A sum of squares for a Heisenberg magnet on two tetrahedra that share an edge

Site i has spin sᵢ and spin vector Sᵢ (ħ = 1). Enclose the lowest eigenvalue E₀ of
  (a) H = S₁·S₂ + S₁·S₃ + S₁·S₄ + S₂·S₃ + S₂·S₄ + S₃·S₄ + S₃·S₅ + S₃·S₆ + S₄·S₅ + S₄·S₆ + S₅·S₆, with all spins 1/2
  (b) H = S₁·S₂ + 4S₁·S₃ + 4S₁·S₄ + 4S₂·S₃ + 4S₂·S₄ + 4S₃·S₄ + 4S₃·S₅ + 4S₃·S₆ + 4S₄·S₅ + 4S₄·S₆ + S₅·S₆, with all spins 1/2

Bounds are rounded outwards (lower ones down, upper ones up). Percentages come from the rounded numbers as printed.

(a) The aim is to write the energy as a constant plus squares A†A, whose means cannot be negative. Write [i j] for 4Sᵢ·Sⱼ. For spins ½, [i j]² = 3 − 2[i j] and [i j][j k] + [j k][i j] = 2[i k]. H is unchanged by the site permutations (1 5 2 6), (1 2) and (3 4). Average the ground state over the group that these generate, and write ≃ between operators that then have equal means. Let K = 4H ≃ 2[1 2] + 8[1 3] + [3 4], and take
  A₁ = [1 3] + [1 4] + 2[1 5] + 2[1 6] − [5 6]
    A₁² = 33 − 2[1 3] + 2[3 4] + 4[3 5] + 4[3 6] − 2[1 3][5 6] − 2[1 4] + 4[4 5] + 4[4 6] − 2[1 4][5 6] − 12[1 5] + 6[5 6] − 12[1 6] ≃ 33 + 12[1 3] + 2[3 4] − 4[1 2][3 5] − 24[1 5] + 6[1 2]
  A₂ = 7 + 2[1 3] + 2[2 3] + 2[3 4] + 2[3 5] + 2[3 6]
    A₂² = 109 + 20[1 3] + 20[2 3] + 20[3 4] + 20[3 5] + 20[3 6] + 8[1 2] + 8[1 4] + 8[1 5] + 8[1 6] + 8[2 4] + 8[2 5] + 8[2 6] + 8[4 5] + 8[4 6] + 8[5 6] ≃ 109 + 112[1 3] + 20[3 4] + 16[1 2] + 32[1 5]
  A₃ = 4 + [1 2] + [1 3] + [2 3] + [3 5] + [3 6]
    A₃² = 31 + 8[1 2] + 8[1 3] + 8[2 3] + 6[3 5] + 6[3 6] + 2[1 2][3 5] + 2[1 2][3 6] + 2[1 5] + 2[1 6] + 2[2 5] + 2[2 6] + 2[5 6] ≃ 31 + 10[1 2] + 28[1 3] + 4[1 2][3 5] + 8[1 5]
Let W = 2A₁² + A₂² + 2A₃², and compare it with the energy term by term:
operator | coefficient in W | in 24K
[1 2] | 2·6 + 16 + 2·10 = 48 | 48
[1 3] | 2·12 + 112 + 2·28 = 192 | 192
[3 4] | 2·2 + 20 = 24 | 24
[1 2][3 5] | 2·(−4) + 2·4 = 0 | 0
[1 5] | 2·(−24) + 32 + 2·8 = 0 | 0
1 | 2·33 + 109 + 2·31 = 237 | 0
So 24K ≃ W − 237. As ⟨W⟩ ≥ 0, 4E₀ ≥ −79/8 = −9.875.

For an upper bound, take the state with
  the singlets S₁·S₂ = S₃·S₆ = S₄·S₅ = −3/4
A bond between separate factors of the state gives ⟨Sᵢᶻ⟩⟨Sⱼᶻ⟩. This gives ⟨H⟩ = −3/4 − 3/4 − 3/4 = −9/4 = −2.25.

Hence −2.4688 ≤ E₀ ≤ −2.25, a gap of 9.7% of the trial energy's depth below the spectrum's mean (at 0). Numerically (uncertified) E₀ ≈ −2.2500, so the lower bound has all of the slack.

(b) Average as before. Let K = 4H ≃ 2[1 2] + 32[1 3] + 4[3 4], and take
  A₁ = 11 + 2[1 4] + 2[2 4] + [3 4] + 2[4 5] + 2[4 6]
    A₁² = 172 + 36[1 4] + 36[2 4] + 20[3 4] + 36[4 5] + 36[4 6] + 8[1 2] + 4[1 3] + 8[1 5] + 8[1 6] + 4[2 3] + 8[2 5] + 8[2 6] + 4[3 5] + 4[3 6] + 8[5 6] ≃ 172 + 160[1 3] + 20[3 4] + 16[1 2] + 32[1 5]
Let W = A₁²:
operator | in W | in 5K
[1 2] | 16 | 10
[1 3] | 160 | 160
[3 4] | 20 | 20
[1 5] | 32 | 0
1 | 172 | 0
So 5K ≃ W − 172 − 6[1 2] − 32[1 5]. As ⟨W⟩ ≥ 0 and each bracket is −3 or 1, 4E₀ ≥ (−172 − 6 − 32)/5 = −42.

For an upper bound, take the state with
  S₁ + S₂ + S₅ + S₆ (spin 2) and S₃ + S₄ (spin 1) coupled to spin 1 up, with scalar product −3 and ⟨S₁ᶻ⟩ = ⟨S₂ᶻ⟩ = ⟨S₅ᶻ⟩ = ⟨S₆ᶻ⟩ = 3/8, ⟨S₃ᶻ⟩ = ⟨S₄ᶻ⟩ = −1/4
In a group of sites at its largest spin p, Sᵢ acts as sᵢ/p times the group's spin, and an inner bond gives sᵢsⱼ. The moments follow from a rule: if spins p and q are coupled to total spin S with Sᶻ = S, the first has the mean z component [S(S+1) + p(p+1) − q(q+1)]/(2S + 2). This gives ⟨H⟩ = 1/4 + 4·(−3/8) + 4·(−3/8) + 4·(−3/8) + 4·(−3/8) + 4·(1/4) + 4·(−3/8) + 4·(−3/8) + 4·(−3/8) + 4·(−3/8) + 1/4 = −21/2 = −10.5. The bounds meet, so E₀ = −21/2 = −10.5.